Local-energy lower bounds in the M = 0⁺ sector of charges −1, −1, +3 with masses 2, 1, ∞ in a plane

Particles 1, 2 and 3 have charges −1, −1, +3 and masses 2, 1, ∞, and move in a continuous plane, with 1/r potentials. With ħ = 1,
H = p₁²/4 + p₂²/2 − 3/r₁ − 3/r₂ + 1/r₁₂,
where r₁ and r₂ are measured from particle 3.
The M = 0⁺ sector has angular momentum 0 and even parity under reflection. Its continuum starts at E∞ = −36, the 1s energy of the pair (1, 3). Bound the bottom E₁ of its spectrum from below without knowing any higher level, with gaps relative to the binding energy B = E∞ − E₁.

Bounds and the final range are rounded outwards (lower ends down, upper ends up). Gaps come from the printed numbers.

Barta's inequality. Take φ = exp(−S), which needn't be normalizable. Writing ψ = φf gives ⟨H⟩ = ∫ |φ|² Σᵢ|∇ᵢf|²/(2mᵢ) + ⟨Hφ/φ⟩, so E₁ is at least the infimum of the local energy Hφ/φ = V + Σᵢ(ΔᵢS − |∇ᵢS|²)/(2mᵢ). The poles of the potential V cancel if S's slope in each distance is exactly that pair's reduced mass times its attraction, divided by ½ (in a plane), here 2 × 3/0.5, 1 × 3/0.5 and −(2/3) × 1/0.5. That gives S₀ = 12r₁ + 6r₂ − (4/3)r₁₂ and, with θᵢ the angle at particle i,
Hφ/φ = −166/3 + 8 cos θ₁ + 8 cos θ₂.
This is least on a straight line, since a stationary triangle would need all three cosines' coefficients to share a strict sign. With particle 1, 2 or 3 in the middle it is −166/3, −166/3 or −118/3, so E₁ ≥ −166/3. Dropping the repulsion gives −54, which is better. From above, 126 Hylleraas terms give E₁ ≤ −45.671, which sets the scale B ≈ 9.671.

Cubic corrections. Take S = S₀ + P/(ℓ² + r₁² + r₂²) with ℓ = 0.3, where the cubic P leaves those slopes unchanged wherever two particles meet. Hφ/φ is concave in P, so the best P solves a convex problem. Its terms were dropped one at a time, always the one least missed on a sample of triangles. The table admits them in the reverse order, and gives the best bound so far:
term added | E₁ ≥ | gap/B
r₁₂² | −166/3 | 1.0
r₂³ | −166/3 | 1.0
r₁³ | −51.31 | 0.58
r₂(r₁² − r₁₂²) | −49.84 | 0.43
r₁(r₂² − r₁₂²) | −49.7 | 0.42
[r₁r₂(r₁ + r₂ − r₁₂) + r₁₂(r₁² + r₂²)/2] | −49.69 | 0.42
r₁₂³ | −48.95 | 0.34
r₁² | −48.88 | 0.33
r₂² | −48.87 | 0.33
r₁₂(r₁² − r₂²) | −48.86 | 0.33
With all the terms, ℓ = 0.02 gives −51.35, ℓ = 0.06 gives −50.1, ℓ = 0.1 gives −49.52 and ℓ = 0.7 gives −49.49.

Certificates. Clearing denominators turns Hφ/φ − E into a polynomial of degree 11, and its Bernstein coefficients are checked to be nonnegative on boxes of size and shape that cover all triangles, however large. With P's coefficients rounded, which can cost a little,
P = 0.31r₁₂² − 2.8r₁³ − 1.4r₂³ proves E₁ ≥ −51.5;
P = 0.23r₁₂² − 1.5r₁³ − 0.77r₂³ − 0.4r₂(r₁² − r₁₂²) proves E₁ ≥ −50.02;
P = 0.0515r₁² + 0.224r₁₂² − 1.96r₁³ − 1.42r₂³ − 0.651r₁₂³ − 0.771r₁(r₂² − r₁₂²) − 1.02r₂(r₁² − r₁₂²) + 1.28[r₁r₂(r₁ + r₂ − r₁₂) + r₁₂(r₁² + r₂²)/2] proves E₁ ≥ −48.89. On a few triangles, the local energy of S₀ compares as follows with that for the last P, whose three parts use the unrounded slopes:
r₁, r₂, r₁₂ | Hφ/φ for S₀ | S's three slopes | V | terms linear in S | quadratic term | Hφ/φ
0.1, 0.2, 0.3 | −39.3 | 11.9, 5.48, −0.378 | −41.7 | 39.4 | −46.2 | −48.5
0.1, 0.5, 0.4 | −55.3 | 12.1, 4.45, −0.0796 | −33.5 | 34.6 | −46.8 | −45.7
0.1, 0.5, 0.6 | −39.3 | 12.1, 4.65, −0.269 | −34.3 | 33.7 | −44.8 | −45.4
0.2, 0.1, 0.1 | −55.3 | 10.9, 5.98, −0.741 | −35.00 | 38.16 | −48.35 | −45.19
0.2, 0.3, 0.4 | −42.8 | 11.4, 5.18, −0.237 | −22.5 | 18.9 | −44.2 | −47.8
0.2, 1, 1 | −46.7 | 12.2, 4.49, −0.224 | −17.00 | 16.93 | −46.07 | −46.14
0.4, 0.5, 0.1 | −55.3 | 11.3, 5.26, −0.943 | −3.50 | 5.44 | −46.98 | −45.04
0.5, 0.2, 0.4 | −50.4 | 9.94, 6.32, −0.291 | −18.5 | 19.5 | −44.0 | −43.0

What holds the cubic bound down at ℓ = 0.3. The dual optimum (uncertified) is a distribution over the triangles where Hφ/φ is least. Each row merges nearby triangles and shows the heaviest:
weight | r₁, r₂, r₁₂
44% | 0.130, 0.222, 0.318
27% | 0.018, 0.137, 0.119 (flat)
13% | 0.0998, ≈ 0, 0.0998 (flat)
11% | infinitely large, as 1.00 : 0.43 : 0.57 (flat)
5% | infinitely large, as 0.10 : 1.00 : 0.90 (flat)
< 1% | all others

Higher degrees. Take S = S₀ + P/(ℓ² + r₁² + r₂²)ⁿ, with P of degree 2n + 1 and ℓ from a coarse scan:
n | coefficients | ℓ | E₁ ≥ | gap/B | seconds
1 | 10 | 0.3 | −48.86 | 0.33 | 1
2 | 40 | 0.2 | −46.291 | 0.064 | 3
3 | 98 | 0.1 | −45.839 | 0.017 | 30
So −45.839 ≤ E₁ ≤ −45.671. The binding energy lies between 9.671 and 9.839.